Model of an ion on its third red and first blue sidebands with a Kerr term: sixth level of a sector

A doublet (σz = ±1, σ₊ = σ₋† = |↑⟩⟨↓|) couples to an untruncated oscillator a. In units of a's quantum,
H = a†a + 0.1σz + 0.25a†²a² + 0.02(a³σ₊ + a†³σ₋) + 0.8(a†σ₊ + aσ₋).
Enclose the sixth-lowest eigenvalue E among the states that H connects to |1,↓⟩ (one quantum).

Bounds are rounded outwards (lower ones down, upper ones up). Gaps and percentage errors come from the printed numbers.

a³σ₊ annihilates |1,↓⟩, and a†σ₊ and a†³σ₋ alternately generate |1,↓⟩, |2,↑⟩, |5,↓⟩, |6,↑⟩, |9,↓⟩, …. In this chain d(n) = ⟨n|H|n⟩ and β(n) = ⟨n−1|H|n⟩², counting sites from 0.
|4j+1,↓⟩: d(2j) = (4j+1) − 0.1 + 0.25(4j+1)(4j) = 4j² + 5j + 0.9, β(2j) = 0.0004(4j+1)(4j)(4j−1).
|4j+2,↑⟩: d(2j+1) = (4j+2) + 0.1 + 0.25(4j+2)(4j+1) = 4j² + 7j + 2.6, β(2j+1) = 0.64(4j+2).
Thus d = 0.9, 2.6, 9.9, 13.6, 26.9, 32.6, 51.9, 59.6, … and β = 0, 1.28, 0.024, 3.84, 0.2016, 6.4, 0.6864, 8.96, ….

For any weight q > 0, a link can lower the energy by at most qψ(n)² + (β/q)ψ(n−1)², by a completed square. So H ≥ diag R, with R(n) = d(n) − q(n) − β(n+1)/q(n+1) and q(0) = 0. For the tail, q(2j) = 0.1(4j+1)(4j) and q(2j+1) = 1.6(4j+2) give
R(2j) = 4j² + 5j + 0.9 − 0.1(4j+1)(4j) − 0.4 = 2.4j² + 4.6j + 0.5,
R(2j+1) = 4j² + 7j + 2.6 − 1.6(4j+2) − 0.004(4j+3) = 4j² + 0.584j − 0.612.
Beyond site 8, R(n) ≥ R(9) = 65.724 ≥ x = 33.528, so there the pivots of H − x, eliminated inwards by p(n) = d(n) − x − β(n+1)/p(n+1), are at least q(n). From q(9) = 28.8, rounding down:
p(8): 51.372 − 11.52/28.8 → 50.972
p(7): 26.072 − 1.632/50.972 → 26.039
p(6): 18.372 − 8.96/26.039 → 18.027
p(5): −0.928 − 0.6864/18.027 → −0.967
p(4): −6.628 + 6.4/0.967 → −0.01
p(3): −19.928 + 0.2016/0.01 → 0.232
p(2): −23.628 − 3.84/0.232 → −40.18
p(1): −30.928 + 0.024/40.18 → −30.928
p(0): −32.628 + 1.28/30.928 → −32.587
With five negative pivots, Sylvester's law of inertia allows at most five levels below x, so E ≥ 33.528.

Cutting the chain after site 8 can only raise each level (Ritz). At x = 33.53, rounding up:
p(8): 51.37 → 51.37
p(7): 26.07 − 1.632/51.37 → 26.039
p(6): 18.37 − 8.96/26.039 → 18.026
p(5): −0.93 − 0.6864/18.026 → −0.968
p(4): −6.63 + 6.4/0.968 → −0.018
p(3): −19.93 + 0.2016/0.018 → −8.73
p(2): −23.63 + 3.84/8.73 → −23.19
p(1): −30.93 + 0.024/23.19 → −30.928
p(0): −32.63 + 1.28/30.928 → −32.588
Six are negative, so E < 33.53.

Likewise, with more digits and enough sites to converge, for levels 1 to 7:
level | uncoupled | lower | upper
1 | 0.9 | 0.3343 | 0.3344
2 | 2.6 | 3.1620 | 3.1621
3 | 9.9 | 9.0565 | 9.0566
4 | 13.6 | 14.4312 | 14.4313
5 | 26.9 | 25.9503 | 25.9504
6 | 32.6 | 33.5288 | 33.5289
7 | 51.9 | 50.9021 | 50.9022
Levels 1 and 2 stay at least 2.82 apart.

Levels 5 to 7 have the mean spacing D ≈ 12.5. Each row is a separate certificate, whose pivots keep more digits than the worked ones.
last site kept | lower (pivots) | upper (chain cut there) | gap/D | time
5 | 33.523 | 33.563 | 0.0032 | 4 ms
6 | 33.52878 | 33.52951 | 5.8e-5 | 4 ms
7 | 33.5288826 | 33.5288842 | 1.3e-7 | 5 ms
8 | 33.5288833808 | 33.5288833869 | 4.9e-10 | 5 ms

The uncertified eigenvector's largest weights are 87% on |10,↑⟩ and 13% on |9,↓⟩, with ⟨a†a⟩ ≈ 9.88 and ⟨σz⟩ ≈ 0.742. Second-order perturbation theory about site 5 gives 32.6 + 6.4/5.7 − 0.6864/19.3 ≈ 33.687, which is too high by 1.3% of D.